A one-dimensional cluster A₂B₂C with contact forces

The real line holds two bosons A of mass 1, two bosons B of mass 2 and a fixed centre C. H = Σpᵢ²/2mᵢ + Σgᵢⱼδ(xᵢ − xⱼ) over ten pairs (ħ = 1), where g(AA) = −2, g(AB) = −4, g(AC) = −4, g(BB) = −3 and g(BC) = 1. Is A₂B₂C stable, and where is the bottom E of its spectrum?

Decimal bounds, including those on the margin of stability, are rounded outwards (lower ones down, upper ones up). Percentages come from the printed bounds.

A pair of reduced mass μ has the cusp exp(−κ|x|), with κ = −μg: κ(AA) = 2 × 1/2 = 1, κ(AB) = 4 × 2/3 = 8/3, κ(AC) = 4 × 1 = 4, κ(BB) = 3 × 1 = 3 and κ(BC) = −1 × 2 = −2. So A₂ is bound at −½ × 1 × 2 = −1, AB is bound at −½ × 8/3 × 4 = −16/3, AC is bound at −½ × 4 × 4 = −8 and B₂ is bound at −½ × 3 × 3 = −9/2.

Share each particle's kinetic energy equally among its attractive pairs (four for A, three for B), which then have reduced masses μ(AA) = 2, μ(AB) = 12/5, μ(AC) = 4 and μ(BB) = 3. Dropping the BC repulsion leaves E ≥ −Σμg²/2 = −1583/10 = −158.3000.

Barta: E is at least the least Hψ/ψ of any positive ψ. The product ψ of the ten cusps cancels every δ, and decays in each gap at the rate a = Σκ of the pairs spanning it. With vᵢ = −∂ᵢ ln ψ/mᵢ, the 16 orderings up to reflection have
ordering | a | v | Hψ/ψ = −Σ½mv² | probability, rounded to sum to 1
AABBC | 31/3, 56/3, 43/3, 4 | −31/3, −25/3, 13/6, 31/6, 0 | −239/2 | 0.0245
AABCB | 31/3, 56/3, 43/3, 19/3 | −31/3, −25/3, 13/6, 0, 19/6 | −617/6 | 0.0155
AACBB | 31/3, 56/3, 20/3, 19/3 | −31/3, −25/3, 0, 1/6, 19/6 | −589/6 | 0.0333
ABABC | 31/3, 34/3, 43/3, 4 | −31/3, −1/2, −3, 31/6, 0 | −509/6 | 0.0404
ABACB | 31/3, 34/3, 43/3, 19/3 | −31/3, −1/2, −3, 0, 19/6 | −409/6 | 0.0255
ABBAC | 31/3, 34/3, 19/3, 4 | −31/3, −1/2, 5/2, 7/3, 0 | −1127/18 | 0.0913
ABBCA | 31/3, 34/3, 19/3, 31/3 | −31/3, −1/2, 5/2, 0, 31/3 | −2039/18 | 0.0354
ABCAB | 31/3, 34/3, 34/3, 19/3 | −31/3, −1/2, 0, 5, 19/6 | −457/6 | 0.0322
ABCBA | 31/3, 34/3, 34/3, 31/3 | −31/3, −1/2, 0, 1/2, 31/3 | −1931/18 | 0.0099
ACABB | 31/3, 19/3, 20/3, 19/3 | −31/3, 0, −1/3, 1/6, 19/6 | −127/2 | 0.0981
ACBAB | 31/3, 19/3, 34/3, 19/3 | −31/3, 0, −5/2, 5, 19/6 | −493/6 | 0.0577
BAABC | 19/3, 34/3, 43/3, 4 | −19/6, −5, −3, 31/6, 0 | −967/18 | 0.0659
BAACB | 19/3, 34/3, 43/3, 19/3 | −19/6, −5, −3, 0, 19/6 | −667/18 | 0.0416
BABAC | 19/3, 34/3, 19/3, 4 | −19/6, −5, 5/2, 7/3, 0 | −63/2 | 0.1490
BACAB | 19/3, 34/3, 34/3, 19/3 | −19/6, −5, 0, 5, 19/6 | −811/18 | 0.0263
BBAAC | 19/3, 20/3, 19/3, 4 | −19/6, −1/6, 1/3, 7/3, 0 | −77/6 | 0.2534
The least value, in AABBC, proves E ≥ −239/2 = −119.5000. The probabilities go as 1/Πa, halved for ABCBA and BACAB with no separate mirror image, and averaging with their unrounded values gives E ≤ −51.3744.

The v need not be a gradient. Squaring ∂ᵢ + mᵢvᵢ proves E ≥ −max Σ½mv² whenever the separation speeds of two neighbours, before and after their exchange, add up to at least −2g: 4 for AA, 8 for AB, 8 for AC, 6 for BB and −2 for BC. The centre C keeps v = 0. The optimum rounds to this, with v reversed and negated in mirror images.
ordering | v | Σ½mv²
AABBC | −8.1, −6.1, 1.22, 4.22, 0 | 70.7068
AABCB | −8.81, −6.81, 1.95, 0, 2.22 | 70.727
AACBB | −8.81, −6.81, 0, −0.05, 2.95 | 70.7011
ABABC | −8.45, −2.46, −1.78, 5.22, 0 | 70.58545
ABACB | −9.84, −2.55, −3.31, 0, 3.22 | 70.76175
ABBAC | −10.56, −3.8, −0.8, 0.2, 0 | 70.8568
ABBCA | −7.94, −0.78, 2.22, 0, 8.2 | 70.6786
ABCAB | −8.72, −1.13, 0, 4.69, 4.51 | 70.63425
ABCBA | −8.4, −0.22, 0, 0.22, 8.4 | 70.6568
ACABB | −8.65, 0, 1.19, 2.24, 5.24 | 70.5945
ACBAB | −7.98, 0, −3.13, 3.82, 4.66 | 70.6489
BAABC | −5.66, −3.65, −1.65, 5.53, 0 | 70.639
BAACB | −6.13, −5.42, −3.42, 0, 3.53 | 70.5742
BABAC | −7.22, −5.98, −0.84, −0.02, 0 | 70.7144
BACAB | −4.99, −4.58, 0, 4.58, 4.99 | 70.7766
BBAAC | −7.21, −4.21, −1.35, 0.65, 0 | 70.8307
In ABBCA, for instance, AB has 7.16 + 0.84 = 8 with BABCA, BB has 2 × 3 = 6, BC has −2.22 + 0.22 = −2 with ABCBA and CA has 8.2 − 0.2 = 8 with ABBAC. Hence E ≥ −70.8568.

For an upper bound, let the rate in a gap depend freely on the two groups that it separates: a = 9 for A–AB₂C, 9.1 for B–A₂BC, 10.9 for C–A₂B₂, 16.6 for A₂–B₂C, 13.6 for AB–ABC, 12 for AC–AB₂, 11.9 for B₂–A₂C and 16.8 for BC–A₂B.
ordering | probability, rounded to sum to 1 | v | Σ½mv² | contacts Σga
AABBC | 0.0406 | −9, −7.6, −0.1, 2.95, 0 | 78.09 | −18 − 66.4 − 50.4 + 10.9 = −123.9
AABCB | 0.0486 | −9, −7.6, −0.1, 0, 4.55 | 90.09 | −18 − 66.4 + 16.8 + 9.1 = −58.5
AACBB | 0.0687 | −9, −7.6, 0, 1.4, 4.55 | 92.04 | −18 − 66.4 + 11.9 − 27.3 = −99.8
ABABC | 0.0496 | −9, −2.3, −3.2, 2.95, 0 | 59.61 | −36 − 54.4 − 67.2 + 10.9 = −146.7
ABACB | 0.0594 | −9, −2.3, −3.2, 0, 4.55 | 71.61 | −36 − 54.4 − 67.2 + 9.1 = −148.5
ABBAC | 0.0694 | −9, −2.3, 0.8, 1.1, 0 | 47.04 | −36 − 40.8 − 48 − 43.6 = −168.4
ABBCA | 0.0841 | −9, −2.3, 0.8, 0, 9 | 86.93 | −36 − 40.8 + 12 − 36 = −100.8
ABCAB | 0.0734 | −9, −2.3, 0, 4.5, 4.55 | 76.62 | −36 + 13.6 − 54.4 − 36.4 = −113.2
ABCBA | 0.0371 | −9, −2.3, 0, 2.3, 9 | 91.58 | −36 + 13.6 + 13.6 − 36 = −44.8
ACABB | 0.0950 | −9, 0, 0.1, 1.4, 4.55 | 63.17 | −36 − 48 − 47.6 − 27.3 = −158.9
ACBAB | 0.0831 | −9, 0, −0.8, 4.5, 4.55 | 71.97 | −36 + 12 − 54.4 − 36.4 = −114.8
BAABC | 0.0490 | −4.55, −4.5, −3.2, 2.95, 0 | 44.65 | −36.4 − 27.2 − 67.2 + 10.9 = −119.9
BAACB | 0.0587 | −4.55, −4.5, −3.2, 0, 4.55 | 56.65 | −36.4 − 27.2 − 67.2 + 9.1 = −121.7
BABAC | 0.0686 | −4.55, −4.5, 0.8, 1.1, 0 | 32.07 | −36.4 − 54.4 − 48 − 43.6 = −182.4
BACAB | 0.0363 | −4.55, −4.5, 0, 4.5, 4.55 | 61.66 | −36.4 − 54.4 − 54.4 − 36.4 = −181.6
BBAAC | 0.0784 | −4.55, −1.4, −0.1, 1.1, 0 | 23.27 | −27.3 − 47.6 − 24 − 43.6 = −142.5
The unrounded entries give E ≤ −64.4618, and sums of 3, 8 and 24 such functions, with identical particles told apart and then symmetrized, give −65.2390, −66.2289 and −66.5750 (2.9 s).

Against E ≤ −66.5750, relative gaps are 138% for shared kinetic energy, 79% for Barta and 6.2% for the unrounded v, whose bound is −70.6806 (20 ms). Dropping the BC repulsion lowers that to −78.417. Uncertified, the optimum's multipliers (and the trial state) give probability 0.093 (0.097) to ACABB, 0.125 (0.087) to ABBCA and 0.106 (0.084) to ACBAB, the trial state's three likeliest orderings, while ⟨δ⟩ is 4.10 (3.94) for AA, 4.76 (4.54) for AB, 5.95 (5.68) for AC, 4.94 (4.90) for BB and 2.75 (4.01) for BC.

The same bound on the fragments gives thresholds of at least −43.1584 for C + A₂B₂, at least −39.4137 for B + A₂BC, at least −31.8759 for A + AB₂C, at least −28.4055 for AC + AB₂, at least −25.2531 for B₂ + A₂C, at least −20.9711 for AB + ABC, at least −14.4876 for BC + A₂B and at least −5.5001 for A₂ + B₂C. So A₂B₂C is stable, by at least 23.4166, or about 35% of |E|.